Lowest level of a quantum-well structure with 100 meV barriers

In this cross-section the outer rectangles reach to infinity. The inner columns are 8, 4 and 6 nm wide, and the inner rows, from the top, 5 and 3 nm high.

  1    2    3   [4]   5
  6   [7]  [8]  [9] [10]
 11  [12] [13] [14]  15
 16   17  [18]  19   20

Brackets mark the well material, with V = 0 and effective mass m = 0.35. Elsewhere V = 100 meV and m = 0.4. Bound the lowest level E of −∇·c∇ + V in the plane, where c = (38.1/m) meV·nm², and its binding energy below the continuum of the quantum wells. Then bound the probabilities of some well-occupied rectangles.

Bounds, including those on the binding energy and probabilities, are rounded outwards (lower ones down, upper ones up). Gaps, binding energies and the probabilities' ranges come from the printed bounds.

In meV and nm, c = 108.9 in the well and 95.25 outside. Motion along any one column or row costs at least that line's one-dimensional lowest level ε.

line | well widths | ε ≥
column 1, 6, 11, 16 | no well | 100
column 2, 7, 12, 17 | 8 nm | 10.2
column 3, 8, 13, 18 | unbounded | 0
column 4, 9, 14, 19 | unbounded | 0
column 5, 10, 15, 20 | 5 nm | 20.2
row 1, 2, 3, 4, 5 | 6 nm | 15.6
row 6, 7, 8, 9, 10 | unbounded | 0
row 11, 12, 13, 14, 15 | 18 nm | 2.6
row 16, 17, 18, 19, 20 | 4 nm | 26.9

The outermost lines put the continuum's edge between 15.6848 and 15.6849. With ε as the potential along the other axis, and the smaller c throughout, the adiabatic bound is E ≥ 3.9 by columns and 6.5 by rows. Hard walls around an 18×8 nm rectangle give E ≤ 108.9×97π²/5184 ≤ 20.2, too high to show binding.

Hersch's method gives each shared border its own number p, and adds p∫ψ² over that border to the energy on one side and −p∫ψ² on the other, which changes nothing in total. Each rectangle then separates into intervals with these Robin coefficients at their ends (c∂ψ/∂n + pψ = 0), and E is at least the lowest rectangle's level. The table gives each interval's two coefficients and its ground state, with rounded constants and coordinates measured within the rectangle, and adds up the exact levels, each rounded down.

rectangle | x ends: ground state | y ends: ground state | level ≥
1 | (open, −76): exp(0.798x) | (−52, open): exp(−0.546y) | 100 − 60.7 − 28.4 = 10.9
2 | (76, 12): sin(0.226x + 0.28) | (−94, open): exp(−0.987y) | 100 + 4.8 − 92.8 = 12.0
3 | (−12, −62): cosh(0.661x − 0.19) | (−68, open): exp(−0.714y) | 100 − 41.6 − 48.6 = 9.8
4 | (62, 74): sin(0.352(6−x) + 0.48) | (−20, open): exp(−0.184y) | 13.4 − 3.7 = 9.7
5 | (−74, open): exp(−0.777x) | (−56, open): exp(−0.588y) | 100 − 57.5 − 33.0 = 9.5
6 | (open, −96): exp(1.01x) | (8, 52): sin(0.278(5−y) + 0.47) | 100 − 96.8 + 7.3 = 10.5
7 | (96, −10): sin(0.0749x + 0.085) | (6, 94): sin(0.288(5−y) + 0.32) | 0.6 + 9.0 = 9.6
8 | (10, −4): cos(0.0984x − 0.75) | (8, 68): sin(0.281(5−y) + 0.42) | 1.0 + 8.5 = 9.5
9 | (4, 26): cos(0.185x − 0.20) | (14, 20): cos(0.234y − 0.50) | 3.7 + 5.9 = 9.6
10 | (−26, open): exp(−0.239x) | (72, 56): sin(0.391y + 0.53) | −6.3 + 16.6 = 10.3
11 | (open, −98): exp(1.03x) | (92, −8): sin(0.331y + 0.33) | 100 − 100.9 + 10.4 = 9.5
12 | (98, −16): sinh(0.115x + 0.13) | (74, −6): sin(0.320y + 0.44) | −1.5 + 11.1 = 9.6
13 | (16, 6): cos(0.214x − 0.60) | (32, −8): cos(0.206y − 0.96) | 4.9 + 4.6 = 9.5
14 | (−6, 58): sin(0.158(6−x) + 0.29) | (78, −14): sin(0.254y + 0.34) | 2.7 + 7.0 = 9.7
15 | (−58, open): exp(−0.609x) | (84, −72): sinh(0.755y + 1.3) | 100 − 35.4 − 54.3 = 10.3
16 | (open, −12): exp(0.126x) | (open, −92): exp(0.966y) | 100 − 1.6 − 88.9 = 9.5
17 | (12, −54): cosh(0.567x + 0.23) | (open, −74): exp(0.777y) | 100 − 30.7 − 57.5 = 11.8
18 | (54, 50): cos(0.423x − 0.86) | (open, −32): exp(0.294y) | 19.4 − 9.5 = 9.9
19 | (−50, 36): cosh(0.525(6−x) + 0.91) | (open, −78): exp(0.819y) | 100 − 26.3 − 63.9 = 9.8
20 | (−36, open): exp(−0.378x) | (open, −84): exp(0.882y) | 100 − 13.7 − 74.1 = 12.2

Hence E ≥ 9.5, set by rectangles 5, 8, 11, 13 and 16. Subdividing tightens this. Each row below uses the optimal p on its grid for the lower bound, and Rayleigh–Ritz with piecewise biquadratic functions for the upper one. Those end in exponential tails.

parts per inner side | per open side | numbers p | lower | upper | gap/binding | time
1 | 1 | 31 | 9.73 | 11.31 | 29% | 9 ms
2 | 2 | 142 | 10.04 | 10.28 | 4.4% | 40 ms
4 | 4 | 604 | 10.160 | 10.223 | 1.2% | 80 ms
8 | 8 | 2488 | 10.201 | 10.218 | 0.31% | 0.5 s
16 | 17 | 10676 | 10.2127 | 10.2168 | 0.075% | 4.1 s

It binds by 5.4680 to 5.4722 meV (the table divides by the first), where the adiabatic bound allows 9.2 and the certificate 6.2.

Add a potential ±v where the ground state has probability P. As a trial state it gives E(±v) ≤ E ± vP, so with E ≤ 10.2168, Hersch's lower bounds on E(+v) and E(−v) confine P.

place | v | E(+v) ≥ | E(−v) ≥ | proved range of P | best trial state
9 | 1 | 10.4741 | 9.9074 | 25.7% to 31.0% | 28.3%
8 | 1 | 10.3907 | 10.0035 | 17.3% to 21.4% | 19.4%
7 | 1 | 10.3098 | 10.0786 | 9.3% to 13.9% | 11.6%
13 | 2 | 10.3981 | 9.9862 | 9.0% to 11.6% | 10.3%
the barrier | 5 | 10.3122 | 10.0837 | 1.9% to 2.7% | 2.3%